# Turning a rounded numerical certificate into a proof: the π electrons of 2-azetidinone

2-azetidinone (C₃H₅NO, SMILES O=C1CCN1, with its heavy atoms numbered from the left). Bond lengths in Å: O–C2 1.20. We keep 4 electrons in 3 localized RHF/6-31G orbitals, and freeze the other 34. Filled in the mean field: 1 = π(O–C2), 2 = p(N). Empty: 3 = π*(O–C2).

H = Σ h_pq E_pq + ½ Σ (pq|rs) (E_pq E_rs − δ_qr E_ps), where E_pq = a†_p↑ a_q↑ + a†_p↓ a_q↓. It is defined by these rounded integrals, in units of 10 millihartree, with h_pq = h_qp and (pq|rs) = (qp|rs) = (rs|pq). Any others are zero.
h11 = −163, h22 = −159, h33 = −124, h12 = −7, h13 = −1, h23 = 1
(11|11) = 61, (11|22) = 26, (11|33) = 49, (22|22) = 59, (22|33) = 37, (33|33) = 53
(12|12) = 1, (13|13) = 14, (23|23) = 6
(11|12) = −1, (11|13) = 11, (11|23) = −7, (22|13) = −6, (22|23) = 10, (33|12) = 2, (33|13) = −2, (33|23) = −5
(12|13) = −3, (12|23) = −1

Proved bounds are rounded outwards, and the gaps between them come from the printed numbers. Means, estimates and other approximate numbers below are rounded one at a time, so a list of them can miss its exact total in the last digit, and one that shows as zero may just be small.

Let E be the lowest energy of 4 electrons with total spin 0. A numerical solver can find a sum of squares that nearly equals H − L, but its output is inexact, so it proves nothing as it stands. The aim is to repair it while giving up as little of L as possible. We keep very few digits here, so that the cost of each step shows.

## A trial state

H is small enough to diagonalize numerically, so we use the ground state and its energy to choose a short trial state, allowing up to nine configurations and 30 determinants in all. For an upper bound, mix these configurations, where |220⟩ means a†_1↑ a†_1↓ a†_2↑ a†_2↓ acting on the vacuum, and so on:
φ1 = |220⟩
φ2 = |022⟩
φ3 = |202⟩
The determinant |220⟩ has the energy −2·163 − 2·159 + 61 + 59 + 4·26 − 2·1 = −422. By the Slater–Condon rules, the lower triangle of ⟨φi|H + 422|φj⟩ is
φ1: 0
φ2: 14, 104
φ3: 6, 1, 130
Take ψ = 50 φ1 − 7 φ2 − 2 φ3. Then ⟨ψ|H + 422|ψ⟩ = −5356 and ⟨ψ|ψ⟩ = 2553, so E ≤ −422 − 5356/2553 ≤ −424.09.

## The solver's answer

Let e_pqrs = E_pq E_rs − δ_qr E_ps, n_p = E_pp and T_pq = E_pq + E_qp, with numbers in place of subscripts, as in e1123, let N count the electrons, and let S² be the square of their total spin. P_pp = a_p↓ a_p↑ and P_pq = a_q↓ a_p↑ + a_p↓ a_q↑ remove singlet pairs. R_pq = (√2 a_q↑ a_p↑, a_q↓ a_p↑ + a_q↑ a_p↓, √2 a_q↓ a_p↓) removes a triplet pair. S_pq = ½ a_p† σ a_q, with σ the Pauli matrices, is a spin vector. Products of vectors are summed over their components. We give the solver a small penalty, refined over three runs, that favours using fewer operators. The solver says that H − L ≈ Σ G_XY X†Y + Z, with L = −424.14, where
Z = (N − 4)(−85.1 + 35.1 n1 + 4.1 n2 + 31.2 n3 + 3.4 T12 + 3.3 T13 − 4.8 T23) + 4.4 S²
vanishes on the states in question. G should be positive semidefinite, which would make the first part a sum of squares. It has these blocks, shown by their lower triangles.

Block 1:
P11†: 5.1
P22†: 16.9, 57.5
P33†: 1.4, 4.8, 0.4
P12†: −0.9, −3.4, −0.3, 0.2
P13†: 0.9, 3.2, 0.3, −0.2, 0.2
P23†: 3.3, 14.8, 1, −1.4, 0.9, 9.9

Block 2:
n1: 0
E12: −0.2, 1
E13: 0.5, 0.1, 23.9
E21: 0.5, −3.1, −0.3, 9.4
n2: 0, 0.2, −0.2, −0.5, 0
E23: 0.3, −1.5, 1.9, 4.6, −0.2, 3.6
E31: 0.1, 0, 3.2, −0.1, 0, 0.2, 0.4
E32: 0, −0.1, −0.1, 0.3, 0, 0.2, 0, 0
n3: 0, 0, −0.2, −0.1, 0, −0.1, 0, 0, 0

Block 3:
S11: 5.2
S12: 1, 2.1
S13: −9.5, 3.5, 31.9
S21: 4.1, 6.5, 8.5, 20.7
S22: −0.4, −0.1, 0.8, −0.3, 0
S23: 4.6, 4.7, 2.3, 15.2, −0.4, 11.7
S31: 1.2, −0.5, −4.1, −1.1, −0.1, −0.3, 0.5
S32: −0.3, −0.2, 0.1, −0.7, 0, −0.6, 0, 0
S33: −2, 1.3, 8, 3.3, 0.2, 1.5, −1, 0, 2.1

## What is wrong with it

First, the identity isn't exact. To find the error ε = H − L − Z − Σ G X†Y, put everything in normal order, using
P_pr†P_qs = e_pqrs + e_psrq, halved for each P with two equal indices
E_qp†E_rs = e_pqrs + δ_qr E_ps
S_qp†S_rs = ¾ δ_qr E_ps − ¼ e_pqrs − ½ e_psrq
The adjoints of P and R give the same two-electron terms, along with one-electron terms and constants from their commutators. An operator and its adjoint have the same mean in a real state, so we count them together. For example, here are a few coefficients in H, less those in Z and in each block that has them:
e1112: −2 − 6.8 + 1.8 − 0.6 + 7.65 = 0.05
e1233: 4 − 6.8 − 1.8 + 0.2 + 4.6 = 0.2
e1322: −12 − 6.6 + 2.8 + 0.4 + 15.35 = −0.05
e2223: 20 + 9.6 − 29.6 + 0.4 − 0.6 = −0.2
e2333: −10 + 9.6 − 2 + 0.2 + 2.25 = 0.05
Altogether,
ε = 0.14 − 0.05 E12 + 0.15 E13 + 0.125 E22 − 0.05 E23 + 0.125 E33 + 0.05 e1111 + 0.05 e1112 − 0.05 e1113 − 0.05 e1123 − 0.1 e1133 + 0.05 e1212 + 0.1 e1221 − 0.1 e1231 + 0.2 e1233 + 0.05 e1313 − 0.05 e1322 + 0.1 e1323 + 0.15 e1332 − 0.3 e1333 − 0.05 e2222 − 0.2 e2223 − 0.05 e2233 − 0.1 e2323 + 0.025 e2332 + 0.05 e2333 − 0.025 e3333

Second, an optimal G has eigenvalues at zero, and rounding pushes some of them below it. The blocks' lowest eigenvalues, rounded down and checked exactly, are −0.082, −0.101 and −0.131.

## The crudest repair

The mean of each E is at most 2 in size, and that of each e at most 4. Adding up the sizes of the coefficients gives ε ≥ 0.14 − 2·0.5 − 4·1.9 = −8.46. A block whose lowest eigenvalue is −η is at least −η Σ X†X, and each X†X is at most its largest eigenvalue:
block 1: Σ X†X ≤ 1 + 1 + 1 + 2 + 2 + 2 = 9
block 2: Σ X†X ≤ 4 + 2 + 2 + 2 + 4 + 2 + 2 + 2 + 4 = 24
block 3: Σ X†X ≤ 0.75 + 1.5 + 1.5 + 1.5 + 0.75 + 1.5 + 1.5 + 1.5 + 0.75 = 11.25
So E ≥ −424.14 − 8.46 − 9·0.082 − 24·0.101 − 11.25·0.131 = −437.23575.

## Using the number of pairs

That allows every term of ε to be as bad as the limits of 2 and 4 permit, all at once, although its mean in ψ is only about 0.19. A better way is to treat ε like a Hamiltonian. For a fixed number of particles it is a constant plus a sum over pairs, with its one-particle part shared among each particle's partners. So it is at least that constant, plus the number of singlet pairs times the lowest singlet eigenvalue of that two-particle matrix, and the same for triplets. Here the electrons form 3 singlet and 3 triplet pairs, and the 2 holes 1 and 0. With the eigenvalues rounded down,
by electrons, ε ≥ 0.14 − 3·0.27 − 3·0.077 = −0.901
by holes, ε ≥ −0.26 + 0.141 = −0.119

The same method applies to the sum of the terms −η Σ X†X, whose mean in ψ is about −1.69. By electrons, it is at least −0.738 − 3·0.404 + 3·0.033 = −1.851. By holes, it is at least −1.212 − 0.557 = −1.769. So E ≥ −424.14 − 0.119 − 1.769 = −426.028.

## Letting the pair blocks absorb the errors

An error only matters in the directions where G is nearly zero. Elsewhere G can absorb it for nothing. The blocks of P and R are themselves a two-particle matrix for electrons, and those of their adjoints are one for holes. So add ε, and the terms −η Σ X†X of all the other blocks, to one of these before taking its lowest eigenvalues.
With block 1, by holes, the sum is at least −1.472 − 0.148 = −1.62.
So E ≥ −424.14 − 1.62 = −425.76.

## Raising only the cheap diagonal entries

Adding η to every diagonal entry of a block costs η times the mean of Σ X†X. It may be cheaper to raise only the entries that its negative directions need, and among those to prefer an X†X with a small mean in ψ.
In block 2 the means are about 3.92, 0.04, 0.04, 0.00, 3.99, 0.00, 1.96, 1.96 and 0.08. Adding 0.11 for n1, 0.3 for E12, 0.07 for n2, 0.08 for E31, 0.07 for E32 and 0.06 for n3 makes it positive.
In block 3 the means are about 0.00, 0.03, 0.03, 0.00, 0.00, 0.00, 1.47, 1.47 and 0.00. Adding 0.09 for S11, 0.2 for S12, 0.19 for S22, 0.22 for S23, 0.06 for S31, 0.06 for S32 and 0.14 for S33 makes it positive.
With these in place of the terms in η, the sum by holes is at least −1.22 − 0.168 = −1.388. So E ≥ −424.14 − 1.388 = −425.528.

## Writing out the squares instead

Another way to make a block positive is to write it as explicit squares. Complete the square on its largest diagonal entry, round the coefficients, and repeat until only rounding errors are left. Squares are positive however they are rounded, and what is left of the block joins ε.
block 2: 23.9|E13 + 0.02 n1 − 0.01 E21 − 0.01 n2 + 0.08 E23 + 0.13 E31 − 0.01 n3|² + 9.4|E21 + 0.05 n1 − 0.33 E12 − 0.05 n2 + 0.49 E23 − 0.01 E31 + 0.03 E32 − 0.01 n3|² + 1.19|E23 + 0.03 n1 + 0.02 E12 + 0.04 n2 + 0.05 E32 − 0.03 n3|²
block 3: 31.9|S13 − 0.3 S11 + 0.11 S12 + 0.27 S21 + 0.03 S22 + 0.07 S23 − 0.13 S31 + 0.25 S33|² + 18.4|S21 + 0.36 S11 + 0.3 S12 − 0.03 S22 + 0.79 S23 − 0.04 S32 + 0.06 S33|²
With no terms in η, the sum by holes is then at least −0.271376 − 0.044 = −0.315376. So E ≥ −424.14 − 0.315376 = −424.455376.

## What each repair costs

| repair | loss from L, in millihartree |
| --- | --- |
| adding up the sizes | 131 |
| counting pairs | 18.9 |
| absorbing the errors | 16.2 |
| raising only the cheap entries | 13.9 |
| writing out the squares | 3.15 |

## Result

So, rounding outwards, −424.46 ≤ E ≤ −424.09 is proved for this Hamiltonian. The window is 0.37 wide (about 3.7 millihartree). Diagonalizing in floating point gives E ≈ −424.14, which isn't part of the proof.

# The same method for one C–O π bond and one lone pair of 2-azetidinone with its C2–N bond stretched to 1.80 Å

2-azetidinone (C₃H₅NO, SMILES O=C1CCN1, with its heavy atoms numbered from the left), with its C2–N bond stretched from 1.35 to 1.80 Å. Bond lengths in Å: O–C2 1.17. We keep 4 electrons in 3 localized RHF/6-31G orbitals, and freeze the other 34. Filled in the mean field: 1 = π(O–C2), 2 = sp(N). Empty: 3 = π*(O–C2).

H = Σ h_pq E_pq + ½ Σ (pq|rs) (E_pq E_rs − δ_qr E_ps), where E_pq = a†_p↑ a_q↑ + a†_p↓ a_q↓. It is defined by these rounded integrals, in units of 10 millihartree, with h_pq = h_qp and (pq|rs) = (qp|rs) = (rs|pq). Any others are zero.
h11 = −158, h22 = −165, h33 = −117, h12 = −2, h13 = −4, h23 = −2
(11|11) = 60, (11|22) = 21, (11|33) = 52, (22|22) = 73, (22|33) = 25, (33|33) = 56
(13|13) = 16, (23|23) = 1
(11|12) = −1, (11|13) = 10, (11|23) = −3, (22|13) = −3, (22|23) = 7, (33|13) = −1, (33|23) = −3
(12|13) = −2

Let E be the lowest energy of 4 electrons with total spin 0.

## A trial state

H is small enough to diagonalize numerically, so we use the ground state and its energy to choose a short trial state, allowing up to nine configurations and 30 determinants in all. For an upper bound, mix these configurations, where |↑2↓⟩ means a†_1↑ a†_2↑ a†_2↓ a†_3↓ acting on the vacuum, and so on:
φ1 = |220⟩
φ2 = |022⟩
φ3 = |↑2↓⟩ − |↓2↑⟩
The determinant |220⟩ has the energy −2·158 − 2·165 + 60 + 73 + 4·21 = −429. By the Slater–Condon rules, the lower triangle of ⟨φi|H + 429|φj⟩ is
φ1: 0
φ2: 16, 92
φ3: 0, −22, 112
Take ψ = 50 φ1 − 9 φ2 − 2 φ3. Then ⟨ψ|H + 429|ψ⟩ = −7292 and ⟨ψ|ψ⟩ = 2589, so E ≤ −429 − 7292/2589 ≤ −431.81.

## The solver's answer

The solver says that H − L ≈ Σ G_XY X†Y + Z, with L = −431.85, where
Z = (N − 4)(−79.4 + 30.3 n1 + 10.7 n2 + 13.9 n3 + 0.9 T12 + 3.6 T13 − 4 T23) + 1.6 S²
vanishes on the states in question. G should be positive semidefinite, which would make the first part a sum of squares. It has these blocks, shown by their lower triangles.

Block 1:
P11: 0.7
P22: 0, 0
P33: 4.7, 0.3, 29.9
P12: 0, 0, −0.2, 0
P13: −1.3, −0.1, −8.3, 0.1, 2.3
P23: 0.1, 0, 0.8, 0, −0.2, 0

Block 2:
P11†: 0.2
P22†: 3.1, 52.6
P33†: 0, 0.7, 0
P12†: −0.1, −1.6, 0, 0
P13†: 0, 0.1, 0, 0, 0
P23†: 0.7, 11.3, 0.2, −0.3, 0, 2.4

Block 3:
R12†: 0.1
R13†: 0.9, 9.3
R23†: 0.1, 0.7, 0.1

Block 4:
n1: 1
E12: 0, 0
E13: 5.1, 0.2, 25.7
E21: −1.2, −0.4, −6.8, 10.4
n2: −0.9, 0, −4.3, 0.9, 0.7
E23: 0.3, 0, 1.5, 0.8, −0.3, 0.3
E31: 0.9, 0, 4.6, −1.4, −0.8, 0.2, 0.8
n3: 0.7, 0, 3.6, −1, −0.6, 0.2, 0.6, 0.5

Block 5:
S11: 0.8
S12: 0, 0.1
S13: −2.6, 0, 8.7
S21: 0.9, 1.5, −5.3, 35.1
S22: 0, 0, 0, 0.3, 0
S23: −0.2, 0.1, 0.4, 2.3, 0, 0.2
S31: 0.4, 0, −1.4, 0.5, 0, −0.1, 0.2
S32: 0, 0, 0.1, −0.1, 0, 0, 0, 0
S33: −0.3, 0.1, 0.9, 0.8, 0, 0.2, −0.2, 0, 0.1

## What is wrong with it

First, the identity isn't exact. To find the error ε = H − L − Z − Σ G X†Y, put everything in normal order, using
P_pr†P_qs = e_pqrs + e_psrq, halved for each P with two equal indices
R_pr†R_qs = e_pqrs − e_psrq
For example, here are a few coefficients in H, less those in Z and in each block that has them:
e1111: 30 − 29.1 − 0.35 − 0.1 − 1 + 0.6 = 0.05
e1123: −6 + 8 − 0.2 − 1.8 − 0.6 + 0.4 = −0.2
e1322: −6 − 7.2 + 0.6 + 0.2 + 10.2 + 2.3 = 0.1
e1331: 16 + 1.6 − 2.3 + 9.3 − 26.5 + 1.925 = 0.025
e2333: −6 + 8 − 1.6 − 0.4 − 0.4 + 0.3 = −0.1
Altogether,
ε = −0.35 + 0.225 E11 − 0.05 E12 + 0.15 E13 + 0.125 E22 + 0.6 E23 + 0.25 E33 + 0.05 e1111 + 0.15 e1112 + 0.1 e1113 + 0.1 e1122 − 0.2 e1123 − 0.1 e1133 − 0.05 e1212 + 0.05 e1213 + 0.1 e1221 + 0.05 e1222 − 0.05 e1223 + 0.05 e1231 + 0.05 e1233 + 0.1 e1322 + 0.025 e1331 − 0.1 e1332 + 0.05 e1333 + 0.05 e2332 − 0.1 e2333 − 0.075 e3333

Second, an optimal G has eigenvalues at zero, and rounding pushes some of them below it. The blocks' lowest eigenvalues, rounded down and checked exactly, are −0.092, −0.103, −0.007, −0.115 and −0.116.

## The crudest repair

Adding up the sizes of the coefficients gives ε ≥ −0.35 − 2·1.4 − 4·1.6 = −9.55. A block whose lowest eigenvalue is −η is at least −η Σ X†X, and each X†X is at most its largest eigenvalue:
block 1: Σ X†X ≤ 1 + 1 + 1 + 2 + 2 + 2 = 9
block 2: Σ X†X ≤ 1 + 1 + 1 + 2 + 2 + 2 = 9
block 3: Σ X†X ≤ 6 + 6 + 6 = 18
block 4: Σ X†X ≤ 4 + 2 + 2 + 2 + 4 + 2 + 2 + 4 = 22
block 5: Σ X†X ≤ 0.75 + 1.5 + 1.5 + 1.5 + 0.75 + 1.5 + 1.5 + 1.5 + 0.75 = 11.25
So E ≥ −431.85 − 9.55 − 9·0.092 − 9·0.103 − 18·0.007 − 22·0.115 − 11.25·0.116 = −447.116.

## Using the number of pairs

That allows every term of ε to be as bad as the limits of 2 and 4 permit, all at once, although its mean in ψ is only about 0.60. A better way is to treat ε like a Hamiltonian. Here the electrons form 3 singlet and 3 triplet pairs, and the 2 holes 1 and 0. With the eigenvalues rounded down,
by electrons, ε ≥ −0.35 − 3·0.097 − 3·0.033 = −0.74
by holes, ε ≥ 0.45 − 0.761 = −0.311

The same method applies to the sum of the terms −η Σ X†X, whose mean in ψ is about −1.98. By electrons, it is at least −1.053 − 3·0.616 + 3·0.027 = −2.82. By holes, it is at least −2.208 − 0.186 = −2.394. So E ≥ −431.85 − 0.311 − 2.394 = −434.555.

## Letting the pair blocks absorb the errors

The blocks of P and R are themselves a two-particle matrix for electrons, and those of their adjoints are one for holes. So add ε, and the terms −η Σ X†X of all the other blocks, to one of these before taking its lowest eigenvalues.
With block 1, by electrons, the sum is at least −1.403 − 3·0.36 + 3·0.029 = −2.396.
With blocks 2 and 3, by holes, the sum is at least −1.758 − 0.574 = −2.332.
So E ≥ −431.85 − 2.332 = −434.182.
We try the remaining repairs only by holes.

## Raising only the cheap diagonal entries

In block 1 the means are about 0.97, 1.00, 0.03, 1.93, 0.01 and 0.07. Adding 0.14 for P11, 0.07 for P22, 0.04 for P12, 0.18 for P13 and 0.1 for P23 makes it positive.
In block 4 the means are about 3.87, 0.07, 0.07, 0.00, 4.00, 0.00, 1.94 and 0.13. Adding 0.08 for n1, 0.2 for E12, 0.1 for n2, 0.26 for E23, 0.14 for E31 and 0.21 for n3 makes it positive.
In block 5 the means are about 0.00, 0.05, 0.05, 0.00, 0.00, 0.00, 1.45, 1.45 and 0.00. Adding 0.19 for S11, 0.11 for S12, 0.05 for S22, 0.08 for S23, 0.07 for S31, 0.03 for S32 and 0.24 for S33 makes it positive.
With these in place of the terms in η, the sum by holes is at least −1.96 − 0.417 = −2.377. So E ≥ −431.85 − 2.377 = −434.227.

## Writing out the squares instead

block 1: 29.9|P33 + 0.16 P11 + 0.01 P22 − 0.01 P12 − 0.28 P13 + 0.03 P23|²
block 4: 25.7|E13 + 0.2 n1 + 0.01 E12 − 0.26 E21 − 0.17 n2 + 0.06 E23 + 0.18 E31 + 0.14 n3|² + 8.66|E21 + 0.02 n1 − 0.04 E12 − 0.03 n2 + 0.14 E23 − 0.02 E31 − 0.01 n3|²
block 5: 35.1|S21 + 0.03 S11 + 0.04 S12 − 0.15 S13 + 0.01 S22 + 0.07 S23 + 0.01 S31 + 0.02 S33|² + 7.91|S13 − 0.31 S11 + 0.03 S12 + 0.01 S22 + 0.1 S23 − 0.17 S31 + 0.01 S32 + 0.13 S33|²
With no terms in η, the sum by holes is then at least −0.351326 − 0.644 = −0.995326. So E ≥ −431.85 − 0.995326 = −432.845326.

## What each repair costs

| repair | loss from L, in millihartree |
| --- | --- |
| adding up the sizes | 153 |
| counting pairs | 27.1 |
| absorbing the errors | 23.3 |
| raising only the cheap entries | 23.8 |
| writing out the squares | 9.95 |

## Result

So, rounding outwards, −432.85 ≤ E ≤ −431.81 is proved for this Hamiltonian. The window is 1.04 wide (about 10 millihartree). Diagonalizing in floating point gives E ≈ −431.85, which isn't part of the proof.

# The same method for one C–O π bond and one lone pair of 2-azetidinone with its C2–N bond stretched to 2.20 Å

2-azetidinone (C₃H₅NO, SMILES O=C1CCN1, with its heavy atoms numbered from the left), with its C2–N bond stretched from 1.35 to 2.20 Å. Bond lengths in Å: O–C2 1.16. We keep 4 electrons in 3 localized RHF/6-31G orbitals, and freeze the other 34. Filled in the mean field: 1 = π(O–C2), 2 = sp(N). Empty: 3 = π*(O–C2).

H = Σ h_pq E_pq + ½ Σ (pq|rs) (E_pq E_rs − δ_qr E_ps), where E_pq = a†_p↑ a_q↑ + a†_p↓ a_q↓. It is defined by these rounded integrals, in units of 10 millihartree, with h_pq = h_qp and (pq|rs) = (qp|rs) = (rs|pq). Any others are zero.
h11 = −158, h22 = −161, h33 = −113, h13 = −6, h23 = −1
(11|11) = 61, (11|22) = 18, (11|33) = 53, (22|22) = 75, (22|33) = 21, (33|33) = 56
(13|13) = 15
(11|13) = 11, (11|23) = −2, (22|13) = −3, (22|23) = 4, (33|13) = −1, (33|23) = −2
(12|13) = −1

Let E be the lowest energy of 4 electrons with total spin 0.

## A trial state

H is small enough to diagonalize numerically, so we use the ground state and its energy to choose a short trial state, allowing up to nine configurations and 30 determinants in all. For an upper bound, mix these configurations, where |220⟩ means a†_1↑ a†_1↓ a†_2↑ a†_2↓ acting on the vacuum, and so on:
φ1 = |220⟩
φ2 = |022⟩
The determinant |220⟩ has the energy −2·158 − 2·161 + 61 + 75 + 4·18 = −430. By the Slater–Condon rules, the lower triangle of ⟨φi|H + 430|φj⟩ is
φ1: 0
φ2: 15, 97
Take ψ = 20 φ1 − 3 φ2. Then ⟨ψ|H + 430|ψ⟩ = −927 and ⟨ψ|ψ⟩ = 409, so E ≤ −430 − 927/409 ≤ −432.26.

## The solver's answer

The solver says that H − L ≈ Σ G_XY X†Y + Z, with L = −432.3, where
Z = (N − 4)(−94.3 + 15.7 n1 + 26.3 n2 + 18.3 n3 + 0.2 T12 + 0.2 T13 + T23) + 0.7 S²
vanishes on the states in question. G should be positive semidefinite, which would make the first part a sum of squares. It has these blocks, shown by their lower triangles.

Block 1:
P11†: 8.6
P22†: −0.2, 0.1
P33†: 1.2, 0, 0.2
P12†: −0.3, 0, 0, 0
P13†: 3.9, 0, 0.5, −0.2, 1.9

Block 2:
R12†: 0
R13†: 0.2, 7
R23†: 0, −0.2, 0

Block 3:
n1: 11.9
E12: 0, 0
E13: 3.2, −0.4, 25.7
E21: 0.2, 0.1, −1.7, 0.7
n2: −11.8, 0, −2.7, −0.2, 11.7
E23: −2.9, 0, −0.2, 0.1, 2.9, 0.8
E31: 0.5, −0.1, 4, −0.3, −0.4, 0, 0.6
E32: −0.1, 0, 0, 0, 0.1, 0, 0, 0
n3: 11.6, 0, 2.2, 0.3, −11.6, −2.9, 0.3, −0.1, 11.4

Block 4:
S11: 1
S12: 0, 0
S13: −5.1, 0.1, 26.2
S21: 0.2, 0, −1.1, 0
S22: 0, 0, 0.2, 0, 0
S23: −0.1, 0, 0.7, 0, 0, 0
S31: 0.8, 0, −3.9, 0.2, 0, −0.1, 0.6
S33: −1.3, 0, 6.6, −0.3, 0, 0.2, −1, 1.7

## What is wrong with it

First, the identity isn't exact.
For example, here are a few coefficients in H, less those in Z and in each block that has them:
e1111: 30.5 − 15.175 − 4.3 − 11.9 + 0.75 = −0.125
e1112: −0.4 + 0.6 − 0.4 + 0.3 = 0.1
e1113: 22 − 0.4 − 7.8 − 7.4 − 6.45 = −0.05
e1123: −4 − 2 + 0.4 − 0.4 + 6 + 0.25 = 0.25
e1331: 15 + 0.7 − 1.9 + 7 − 26.3 + 5.4 = −0.1
Altogether,
ε = 0.4 − 0.025 E11 − 0.2 E12 − 0.05 E13 + 0.075 E22 − 0.15 E23 − 0.05 E33 − 0.125 e1111 + 0.1 e1112 − 0.05 e1113 − 0.05 e1122 + 0.25 e1123 − 0.05 e1213 + 0.25 e1231 − 0.05 e1233 − 0.05 e1313 − 0.1 e1322 − 0.15 e1323 − 0.1 e1331 + 0.05 e1332 − 0.025 e2222 − 0.05 e2233 − 0.1 e2332 + 0.3 e2333

Second, an optimal G has eigenvalues at zero, and rounding pushes some of them below it. The blocks' lowest eigenvalues, rounded down and checked exactly, are −0.045, −0.012, −0.081 and −0.099.

## The crudest repair

Adding up the sizes of the coefficients gives ε ≥ 0.4 − 2·0.55 − 4·1.85 = −8.1. A block whose lowest eigenvalue is −η is at least −η Σ X†X, and each X†X is at most its largest eigenvalue:
block 1: Σ X†X ≤ 1 + 1 + 1 + 2 + 2 = 7
block 2: Σ X†X ≤ 6 + 6 + 6 = 18
block 3: Σ X†X ≤ 4 + 2 + 2 + 2 + 4 + 2 + 2 + 2 + 4 = 24
block 4: Σ X†X ≤ 0.75 + 1.5 + 1.5 + 1.5 + 0.75 + 1.5 + 1.5 + 0.75 = 9.75
So E ≥ −432.3 − 8.1 − 7·0.045 − 18·0.012 − 24·0.081 − 9.75·0.099 = −443.84025.

## Using the number of pairs

That allows every term of ε to be as bad as the limits of 2 and 4 permit, all at once, although its mean in ψ is only about 0.02. A better way is to treat ε like a Hamiltonian. Here the electrons form 3 singlet and 3 triplet pairs, and the 2 holes 1 and 0. With the eigenvalues rounded down,
by electrons, ε ≥ 0.4 − 3·0.351 − 3·0.064 = −0.845
by holes, ε ≥ 0.1 − 0.433 = −0.333

The same method applies to the sum of the terms −η Σ X†X, whose mean in ψ is about −1.17. By electrons, it is at least −0.531 − 3·0.291 − 3·0.015 = −1.449. By holes, it is at least −0.972 − 0.387 = −1.359. So E ≥ −432.3 − 0.333 − 1.359 = −433.992.

## Letting the pair blocks absorb the errors

The blocks of P and R are themselves a two-particle matrix for electrons, and those of their adjoints are one for holes. So add ε, and the terms −η Σ X†X of all the other blocks, to one of these before taking its lowest eigenvalues.
With blocks 1 and 2, by holes, the sum is at least −0.872 − 0.715 = −1.587.
So E ≥ −432.3 − 1.587 = −433.887.

## Raising only the cheap diagonal entries

In block 3 the means are about 3.91, 0.04, 0.04, 0.00, 4.00, 0.00, 1.96, 1.96 and 0.09. Adding 0.11 for E12, 0.05 for n2, 0.3 for E23, 0.07 for E31, 0.01 for E32 and 0.21 for n3 makes it positive.
In block 4 the means are about 0.00, 0.03, 0.03, 0.00, 0.00, 0.00, 1.47 and 0.00. Adding 0.14 for S11, 0.05 for S12, 0.22 for S21, 0.1 for S22, 0.09 for S23, 0.02 for S31 and 0.05 for S33 makes it positive.
With these in place of the terms in η, the sum by holes is at least −0.94 − 0.937 = −1.877. So E ≥ −432.3 − 1.877 = −434.177.

## Writing out the squares instead

block 3: 25.7|E13 + 0.12 n1 − 0.02 E12 − 0.07 E21 − 0.11 n2 − 0.01 E23 + 0.16 E31 + 0.09 n3|² + 11.5|n1 + 0.01 E12 + 0.04 E21 − 0.99 n2 − 0.25 E23 − 0.01 E32 + 0.98 n3|² + 0.56|E21 + 0.11 E12 + 0.1 n2 + 0.35 E23 − 0.02 E31 + 0.01 E32 + 0.02 n3|²
block 4: 26.2|S13 − 0.19 S11 − 0.04 S21 + 0.01 S22 + 0.03 S23 − 0.15 S31 + 0.25 S33|²
With no terms in η, the sum by holes is then at least −0.444856 − 0.031 = −0.475856. So E ≥ −432.3 − 0.475856 = −432.775856.

## What each repair costs

| repair | loss from L, in millihartree |
| --- | --- |
| adding up the sizes | 115 |
| counting pairs | 16.9 |
| absorbing the errors | 15.9 |
| raising only the cheap entries | 18.8 |
| writing out the squares | 4.76 |

## Result

So, rounding outwards, −432.78 ≤ E ≤ −432.26 is proved for this Hamiltonian. The window is 0.52 wide (about 5.2 millihartree). Diagonalizing in floating point gives E ≈ −432.30, which isn't part of the proof.